A wire network of seven cells at flux 1/8 per square

· · 1 2 · ·
3 4 3 5 5 ·
3 3 3 3 6 7
· 3 · · · ·

Equal digits mark the unit squares of one cell, and thin wires follow the cells' outlines. With f = 1/8 flux quanta per square, bound the lowest eigenvalue λ of (−i d/ds − a)², where a is the vector potential along a wire and junctions are Kirchhoff. In a superconductor, λ sets the Little–Parks shift of Tc.

Bounds are rounded outwards (lower ones down, upper ones up). Percentages come from the printed bounds.

From the picture's lower left corner, the junctions are at A(3, 4), B(1, 3), C(2, 3), D(3, 3), E(4, 3), F(4, 2), G(5, 2), H(4, 1), I(5, 1). A ring of length P whose flux is δ from an integer costs at least (2πδ/P)². Share out each wire's kinetic energy among rings:

cells enclosed | wires | P | flux | level | share | share×level ≥
1 | AC AD CD | 4 | 1/8 | π²/256 | 1/6 | 0.0064
3 | BC′ BH CD DF FH | 16 | 7/8 | π²/4096 | 1/12 | 0.0002
4 | BC BC′ | 4 | 1/8 | π²/256 | 5/12 | 0.0160
5 | DE DF EG FG | 6 | 1/4 | π²/144 | 1/12 | 0.0057
7 | GI GI′ | 4 | 1/8 | π²/256 | 1/4 | 0.0096
1, 2 | AC AE CD DE | 6 | 1/4 | π²/144 | 1/6 | 0.0114
2, 5 | AD AE DF EG FG | 8 | 3/8 | 9π²/1024 | 1/12 | 0.0072
6, 7 | FG FH GI′ HI | 6 | 1/4 | π²/144 | 1/6 | 0.0114
2, 5, 6 | AD AE DF EG FH GI HI | 10 | 1/2 | π²/100 | 1/12 | 0.0082
1, 2, 3, 4, 5 | AC AE BC BH EG FG FH | 18 | 3/2 | π²/324 | 1/6 | 0.0050
1, 2, 3, 5, 6 | AC AE BC′ BH EG GI HI | 20 | 3/2 | π²/400 | 1/4 | 0.0061
1, 3, 5, 6, 7 | AC AD BC′ BH DE EG GI′ HI | 22 | 3/2 | π²/484 | 1/12 | 0.0016
2, 3, 4, 5, 6 | AD AE BC BH CD EG GI HI | 18 | 3/2 | π²/324 | 1/12 | 0.0025
3, 4, 5, 6, 7 | BC BH CD DE EG GI′ HI | 18 | 3/2 | π²/324 | 1/6 | 0.0050
1, 2, 3, 4, 6, 7 | AC AE BC BH DE DF FG GI′ HI | 22 | 3/2 | π²/484 | 1/6 | 0.0033

No wire's shares may exceed 1 in all, and each wire collects share×level from every ring through it. The phase θ is for later.

wire | cells beside it | ℓ | θ = 2πf∫x dy | share used | cost per probability
AC | 1 | 2 | −π/2 | 1 | 0.0064 + 0.0114 + 0.0050 + 0.0061 + 0.0016 + 0.0033 = 0.0338
AD | 1, 2 | 1 | −3π/4 | 1/2 | 0.0064 + 0.0072 + 0.0082 + 0.0016 + 0.0025 = 0.0259
AE | 2 | 2 | −π | 1 | 0.0114 + 0.0072 + 0.0082 + 0.0050 + 0.0061 + 0.0025 + 0.0033 = 0.0437
BC | 4 | 1 | 0 | 1 | 0.0160 + 0.0050 + 0.0025 + 0.0050 + 0.0033 = 0.0318
BC′ | 3, 4 | 3 | π/4 | 5/6 | 0.0002 + 0.0160 + 0.0061 + 0.0016 = 0.0239
BH | 3 | 9 | π/4 | 1 | 0.0002 + 0.0050 + 0.0061 + 0.0016 + 0.0025 + 0.0050 + 0.0033 = 0.0237
CD | 1, 3 | 1 | 0 | 2/3 | 0.0064 + 0.0002 + 0.0114 + 0.0025 + 0.0050 = 0.0255
DE | 2, 5 | 1 | 0 | 2/3 | 0.0057 + 0.0114 + 0.0016 + 0.0050 + 0.0033 = 0.0270
DF | 3, 5 | 2 | −3π/4 | 1/2 | 0.0002 + 0.0057 + 0.0072 + 0.0082 + 0.0033 = 0.0246
EG | 5 | 2 | −5π/4 | 1 | 0.0057 + 0.0072 + 0.0082 + 0.0050 + 0.0061 + 0.0016 + 0.0025 + 0.0050 = 0.0413
FG | 5, 6 | 1 | 0 | 2/3 | 0.0057 + 0.0072 + 0.0114 + 0.0050 + 0.0033 = 0.0326
FH | 3, 6 | 1 | −π | 1/2 | 0.0002 + 0.0114 + 0.0082 + 0.0050 = 0.0248
GI | 6, 7 | 1 | −5π/4 | 2/3 | 0.0096 + 0.0082 + 0.0061 + 0.0025 = 0.0264
GI′ | 7 | 3 | −3π/2 | 5/6 | 0.0096 + 0.0114 + 0.0016 + 0.0050 + 0.0033 = 0.0309
HI | 6 | 1 | 0 | 1 | 0.0114 + 0.0082 + 0.0061 + 0.0016 + 0.0025 + 0.0050 + 0.0033 = 0.0381

The cheapest wire bounds the whole, so λ ≥ 0.0237, set by BH. From above, London's trial state has constant modulus. If its phase winds (0, 0, 1, 0, 0, 0, 0) times around the cells, its loop currents 2πj obey Kirchhoff's equations, with lengths as resistances and winding − flux as the source:

4j₁ − j₂ − j₃ = −1/8
−j₁ + 4j₂ − j₅ = −1/8
−j₁ + 16j₃ − 3j₄ − 2j₅ − j₆ = 1 − 7/8
−3j₃ + 4j₄ = −1/8
−j₂ − 2j₃ + 6j₅ − j₆ = −1/4
−j₃ − j₅ + 4j₆ − j₇ = −1/8
−j₆ + 4j₇ = −1/8

Thus j ≈ (−0.05043, −0.06080, −0.01590, −0.04318, −0.06776, −0.06398, −0.04724), and Σj×(right side) ≈ 0.048156. Times 4π², over the total length 31, this gives λ ≤ 0.06133. The windings (0, 0, 2, 0, 0, 0, 0) give the next-lowest value, 0.1251.

Solving on each wire gives an exact count. The levels below k² number Σ⌊kℓ/π⌋ plus the negative pivots of the Hermitian matrix with diagonal Σ cot kℓ and off-diagonals −Σexp(iθ)/sin kℓ.

Here every kℓ is below π, so only the pivots count.

k | pivots, A to I | count
0.2146 | 8.96, 5.54, 5.57, 7.75, 3.76, 9.73, 9.04, 4.06, 0.011 | 0
0.2147 | 8.95, 5.54, 5.57, 7.74, 3.75, 9.72, 9.04, 4.05, −0.0033 | 1

The count gives 0.046053 ≤ λ ≤ 0.046097. The rings reach 51% of that upper bound, and London's exceeds it by 33%.

The three methods at this and other fields:

flux f | rings' bound, best shares | λ | London's bound | windings
1/12 | 0.0153 | 0.0279 to 0.0280 | 0.0299 | (0, 0, 1, 0, 0, 0, 0)
1/8 | 0.0249 | 0.046053 to 0.046097 | 0.0614 | (0, 0, 1, 0, 0, 0, 0)
1/6 | 0.0356 | 0.0633 to 0.0634 | 0.120 | (0, 0, 2, 0, 0, 0, 0)
1/4 | 0.0351 | 0.0711 to 0.0712 | 0.153 | (0, 0, 2, 0, 1, 0, 0)
1/3 | 0.0211 | 0.0802 to 0.0804 | 0.234 | (0, 0, 3, 0, 1, 0, 0)
5/12 | 0.0246 | 0.0824 to 0.0825 | 0.325 | (1, 0, 3, 0, 1, 0, 1)
1/2 | 0.0385 | 0.0821 to 0.0822 | 0.335 | (0, 1, 4, 0, 1, 0, 1)